7 repelling beads joined by 11 springs

Classical beads a to g move in a plane. Each of the springs ab, ae, af, bc, bd, bf, cd, ce, de, dg, ef has the energy r²/2, and each of the 21 pairs of beads adds 1/r², r being their distance. Springs can cross. Enclose the lowest energy E₀.

Bounds are rounded outwards (lower ones down, upper ones up), the best c down, and energies in other dimensions up. Unless stated otherwise, gaps come from the printed bounds, and shares of the gap are rounded so that they add up.

For any w > 0, 1/r² ≥ m(w) − wr²/2 with m = √(2w), and equality at w = 2/r⁴. Giving each pair a weight w leaves Σ m(w) plus a quadratic form in the positions, with the matrix Ω = L − L(w), where L is the springs' graph Laplacian and L(w) that of the weights. So Ω ⪰ 0 proves E₀ ≥ Σ m(w).

Equal weights. The degrees are 3, 4, 3, 4, 4, 3, 1, and det(λ − L) = λ(λ − 4)²(λ⁴ − 14λ³ + 65λ² − 112λ + 56). Its lowest nonzero root, 0.8395, must cover the eigenvalue 7w of L(w), so w = 0.1199 (rounded down) and E₀ ≥ 10.28.

Paths. There are 11, 8, 2 pairs at graph distances D = 1, 2, 3. Try w = c/D⁴. By Cauchy–Schwarz a pair's r² is at most D times the sum of r² along a shortest path, so it loads each spring there by c/D³, shared equally among such paths. The loads, divided by c, are
dg: 1 + 3/8 + 2/27 = 1.4491
bd de: 1 + (9/4)/8 + 1/27 = 1.3183
ab ae bf ef: 1 + (5/4)/8 + (1/2)/27 = 1.1748
bc ce: 1 + (5/4)/8 = 1.1563
cd: 1 + 1/8 = 1.125
af: 1
Loads up to 1 keep Ω ⪰ 0, so c ≈ 0.6901. The unrounded c gives m ≈ 1.1748, 0.2937, 0.1305 and E₀ ≥ 15.53. Testing Ω directly allows c = 0.768, for 16.38.

Free weights. E is convex in the Gram matrix of the beads, so its minimum in 6 dimensions is easy to find, and its unrounded distances give the best w, here rounded down.
pairs | D | r | w | m | r in 2D
ab ae bf ef | 1 | 1.285 | 0.733 | 1.2108 | 1.10–1.56
af | 1 | 1.151 | 1.13 | 1.5033 | 1.05
bc ce | 1 | 1.270 | 0.769 | 1.2402 | 1.09–1.51
bd de | 1 | 1.341 | 0.618 | 1.1118 | 1.15–1.63
cd | 1 | 1.192 | 0.991 | 1.4078 | 1.09
dg | 1 | 1.329 | 0.64 | 1.1314 | 1.33
ac cf | 2 | 1.972 | 0.132 | 0.5138 | 2.19–2.41
ad df | 2 | 2.083 | 0.106 | 0.4604 | 2.26–2.53
be | 2 | 1.382 | 0.548 | 1.0469 | 1.12
bg eg | 2 | 2.559 | 0.0466 | 0.3053 | 2.35–2.96
cg | 2 | 2.356 | 0.0648 | 0.3600 | 2.22
ag fg | 3 | 3.305 | 0.0167 | 0.1828 | 3.42–3.84
Ω has the diagonal 0.149, 0.552, 0.142, 0.921, 0.552, 0.149, 0.169, and exact elimination finds only the positive pivots 0.149, 0.07, 0.03, 0.03, 0.005, 0.0009. So E₀ ≥ 17.92. Weights of 14 digits (<0.01 s) give 17.93, and with the best of 150 descents in 2D,
17.93 ≤ E₀ ≤ 18.76.

Relative to the upper bound, the gap is 45% with equal weights, 17% with paths, 13% with the best c and 4.4% with free weights. The relaxed optimum spans 4 dimensions (numerically), with Σx² = 7.99, 1.36, 0.955, 0.663 along its principal axes. The trial has Σx² = 10.2, 2.30. Of the gap, from unrounded values, 0.2% is the quadratic form Ω, and the tangents lose 99.8%, led by the rows of ab (34.5%), bd (16.8%) and bc (16.4%). The best energies found in 1D (24.11) and in 3D (17.97) obey the same bound.